The hyperfine ground state of a manganese ion with 13 nuclei

A spin 3/2, S₁, has H = Σ A S₁·I (model values, MHz) with 2 × ³⁵Cl (I = 3/2, A = 15), 2 × ¹⁹F (I = 1/2, A = 10), 6 × ¹⁹F (I = 1/2, A = 4), 2 × ¹⁴N (I = 1, A = −6) and 1 × ⁵⁵Mn (I = 5/2, A = −20). Bound the lowest energy E₀.

Bounds are rounded outwards (lower ones down, upper ones up), term by term in the sums for δ. Errors come from the printed bounds.

E₀ is at least the sum of the minima of H's parts, and for spins a ≤ b a dot product lies between −a(b+1) and ab. Nucleus by nucleus, E₀ ≥ −2×15×(3/2)×(3/2 + 1) − 2×10×(1/2)×(3/2 + 1) − 6×4×(1/2)×(3/2 + 1) − 2×6×(3/2)×1 − 20×(3/2)×(5/2) = −260.5.

Call the groups' total spins S₂ to S₆. A star of bonds has no sign problem, so by Perron–Frobenius the ground state has each at its largest size, K = 2×3/2 = 3 for S₂, 2×1/2 = 1 for S₃, 6×1/2 = 3 for S₄, 2×1 = 2 for S₅ and 5/2 for S₆. Lieb–Mattis gives its total spin, S = |3 + 1 + 3 − 2 − 5/2 − 3/2| = 1. The collinear state gives E₀ ≤ −(3/2)×(15×3 + 10×1 + 4×3 + 6×2 + 20×5/2) = −193.5, and group by group E₀ ≥ −15×(3/2)×(3 + 1) − 10×1×(3/2 + 1) − 4×(3/2)×(3 + 1) − 6×(3/2)×2 − 20×(3/2)×(5/2) = −232.

Slice the couplings into nested layers, each with one coupling to a sum of spins S(…):
  5 S₁·S₂ ≥ −5×(3/2)×(3 + 1) = −30
  6 S₁·S(2,3) ≥ −6×(3/2)×(4 + 1) = −45
  4 S₁·S(2,3,4) ≥ −4×(3/2)×(7 + 1) = −48
  −6 S₁·S₅ ≥ −6×(3/2)×2 = −18
  −20 S₁·S₆ ≥ −20×(3/2)×(5/2) = −75
So E₀ ≥ −216.

The negative couplings give at least −93, and the positive ones can be treated better. Split S₁ into 3 spins 1/2, and minimize each alone. For spin 1/2 and A > 0 the ground state has every group up and the central spin down, mixed with single flip-flops. Its energy is −ΣAK/2 − δ, where the secular equation reads δ = Σ A²K/(2ΣAK + 2δ − A). Here 2ΣAK = 134 and A²K = 15²×3 = 675, 10²×1 = 100, 4²×3 = 48. The right side falls with δ, so upper and lower bounds alternate, starting from half the largest A:
  δ ≤ 7.5 gives δ ≥ 675/134 + 100/139 + 48/145 ≥ 5.037 + 0.719 + 0.331 = 6.087
  δ ≥ 6.087 gives δ ≤ 675/131.174 + 100/136.174 + 48/142.174 ≤ 5.146 + 0.735 + 0.338 = 6.219
  δ ≤ 6.219 gives δ ≥ 675/131.438 + 100/136.438 + 48/142.438 ≥ 5.1355 + 0.7329 + 0.3369 = 6.2053
  δ ≥ 6.2053 gives δ ≤ 675/131.4106 + 100/136.4106 + 48/142.4106 ≤ 5.1366 + 0.7331 + 0.3371 = 6.2068
So E₀ ≥ −93 − 3×(134/4 + 6.2068) = −212.1204.

From above, couple spins of sizes a and b to c (a ⊗ b → c), step by step. In a coupled state Sᵢ acts as gᵢS(X) (projection theorem), with g = 1 at first. Joining X to Y adds the energy G times the product S(X)·S(Y), where G = Σ A gᵢgⱼ over the bonds between them:
  Align S(1,5,6) to 6: g = 1/4 for spin 3/2, 1/3 for spin 2 and 5/12 for spin 5/2, inner bonds −6×3 − 20×3.75 = −93.
  Align S(2,3) to 4: g = 1/4 for spin 1 and 3/4 for spin 3.
  S(1,5,6) with S(2,3), 6 ⊗ 4 → 2: product (6 − 42 − 20)/2 = −28, G = 15×(1/4)×(3/4) + 10×(1/4)×(1/4) = 3.4375, energy −96.25; g scales by (42 − 28)/6 = 7/3 and −4/3.
  S(1,2,3,5,6) with S₄, 2 ⊗ 3 → 1: product (2 − 6 − 12)/2 = −8, G = 4×(7/12) = 7/3, energy −56/3.
So E₀ ≤ −93 − 96.25 − 56/3 = −2495/12, with S = 1.

Diagonalizing 1713 states certifies −209.98 ≤ E₀ ≤ −209.97 MHz. Measured from the upper end, and relative to the 16.47 that it gains below the collinear state, the errors are 307% for nuclei, 134% for groups, 37% for layers, 13% for δ and 12% for the coupled state. At total Sᶻ = 1, ⟨Sᶻ⟩ ≈ −0.705 for S₁, 1.496 for S₂, 0.526 for S₃, 1.880 for S₄, −0.988 for S₅ and −1.209 for S₆.